A lower bound from overlapping impurity models for a 10-site piece of the square lattice in the Hubbard model

The sites, with one orbital each, lie on a square grid:

 1   2   3   4
 5   6   7
 8   9  10

The 13 nearest-neighbour bonds are 1–2–3–4, 5–6–7, 8–9–10, 1–5, 2–6, 3–7, 5–8, 6–9 and 7–10. The Hamiltonian is H = −t Σ hᵢⱼ + U Σ nᵢ↑nᵢ↓, where hᵢⱼ = Σσ (c†ᵢσ cⱼσ + h.c.) hops along a bond. Here t = 1 and U = 4, so energies are in units of t.

We bound E₀, the lowest energy of this finite lattice model with 10 electrons, by writing H as small impurity models plus free electrons.

Bounds are rounded outwards (lower ones down, upper ones up). Gaps and their percentages come from the printed numbers.

The one-electron levels are ±2.854, ±1.603, ±1.414, ±0.535 and 0 (twice), so 10 free electrons leave an open shell, with two in the two orbitals at 0. The best determinant found, which breaks spin symmetry with |n↑ − n↓| up to 0.88, gives −5.548 and a Lanczos vector of spin 0 over 63,504 determinants gives E₀ ≤ −6.391. The difference, 0.843, serves as the correlation energy.

Let P be the spin-summed density matrix of free electrons at a temperature τ. For τ = 0.7, the best of seven tried for single sites, the chemical potential is 0.00 and the occupations, each rounded from its full value, are 1.97, 1.82, 1.77, 1.36, 1.00 (×2), 0.64, 0.23, 0.18 and 0.03. In P, site i is tied to just one other orbital, its bath fᵢ ∝ Σ Pᵢⱼcⱼ over j ≠ i. Since 4n↑n↓ = 2(n − 1)² + 2(n − 1), we take from H, for each site, the two-orbital piece 2(nᵢ − 1)² − vΣσ(c†ᵢσfᵢσ + h.c.), with fᵢ normalized. What remains has no interaction, and the lowest energies of all the parts add up to a lower bound, although the fᵢ overlap. A piece's lowest energy is 1 − √(1 + 4v²). Below, fᵢ is row i of 100P, rounded and without its smallest entries, for the first of the equivalent sites; v is tuned; and the slack is the piece's mean in the symmetry-averaged trial state less its bound.

sites | fᵢ ∝ | v | energy ≥ | slack
1, 10 | 45c₂ + 44c₅ − 10c₇ − 10c₉ − 4c₄ | 0.55 | −0.4867 | 0.139
2, 7 | 45c₁ + 40c₃ + 35c₆ − 10c₈ − 10c₁₀ | 0.62 | −0.5930 | 0.174
3 | 52c₄ + 40c₂ + 40c₇ − 9c₅ − 9c₉ | 0.72 | −0.7532 | 0.133
4 | 52c₃ − 8c₆ − 4c₁ − 4c₁₀ + 3c₈ | 0.35 | −0.2207 | 0.060
5, 9 | 44c₁ + 44c₈ + 34c₆ − 10c₁₀ − 9c₃ | 0.66 | −0.6561 | 0.172
6 | 35c₂ + 35c₇ + 34c₅ + 34c₉ − 8c₄ | 0.59 | −0.5468 | 0.210
8 | 44c₅ + 44c₉ − 10c₂ − 10c₇ + 3c₄ | 0.47 | −0.3725 | 0.115

The 10 pieces add up to at least −5.3648. H's one-body matrix less theirs has eigenvalues e = ±1.1722, ±0.2213, ±0.0699, ±0.0022 and 0 (twice), and the remainder is Σ e(n − 1) over those orbitals. With 10 electrons Σ e(n − 1) is at least −2.932, so E₀ ≥ −2.932 − 5.3648 = −8.2968. The 10 pieces' slacks add up to 1.488, which is 78% of the 1.9058 between this and the upper bound.

With P unrounded, τ sets how far the baths reach. A piece can also be a bond with its baths (orthogonalized to it and each other), any one-body terms and tuned shares of U. Each bound is found and verified in about 0.1 s for sites and 0.6 s for bonds, and gaps are shares of the correlation energy.

τ | neighbours' share of Σ Pᵢⱼ², i ≠ j | E₀ ≥ from 10 sites | gap | E₀ ≥ from 13 bonds | gap
0.1 | 86% | −8.863 | 293% | −7.513 | 133%
0.2 | 88% | −8.726 | 277% | −7.455 | 126%
0.3 | 90% | −8.551 | 256% | −7.392 | 119%
0.5 | 94% | −8.353 | 233% | −7.299 | 108%
0.7 | 96% | −8.299 | 226% | −7.223 | 99%
1 | 98% | −8.333 | 230% | −7.154 | 91%
2 | 99.8% | −8.554 | 257% | −7.256 | 103%

At τ = 1, the 24 connected triples with their baths (up to six orbitals, 38 s) give E₀ ≥ −6.747, a gap of 42%. Without baths, the bounds and gaps are −12.813 (762%) for sites, −11.030 (550%) for bonds, −9.437 (361%) for triples and −8.031 (195%) for connected sets of four. At best, −6.747 ≤ E₀ ≤ −6.391. At other U, the best of those temperatures give:

U | best determinant | E₀ ≤ | τ | E₀ ≥ from sites | gap | τ | E₀ ≥ from bonds | gap
0.5 | −11.6436 | −11.6871 | 0.1 | −12.0646 | 868% | 0.2 | −11.9271 | 552%
1 | −10.496 | −10.662 | 0.2 | −11.391 | 439% | 0.2 | −11.103 | 266%
2 | −8.388 | −8.904 | 0.3 | −10.233 | 258% | 0.5 | −9.590 | 133%
8 | −3.104 | −3.843 | 2 | −5.647 | 244% | 2 | −4.427 | 79%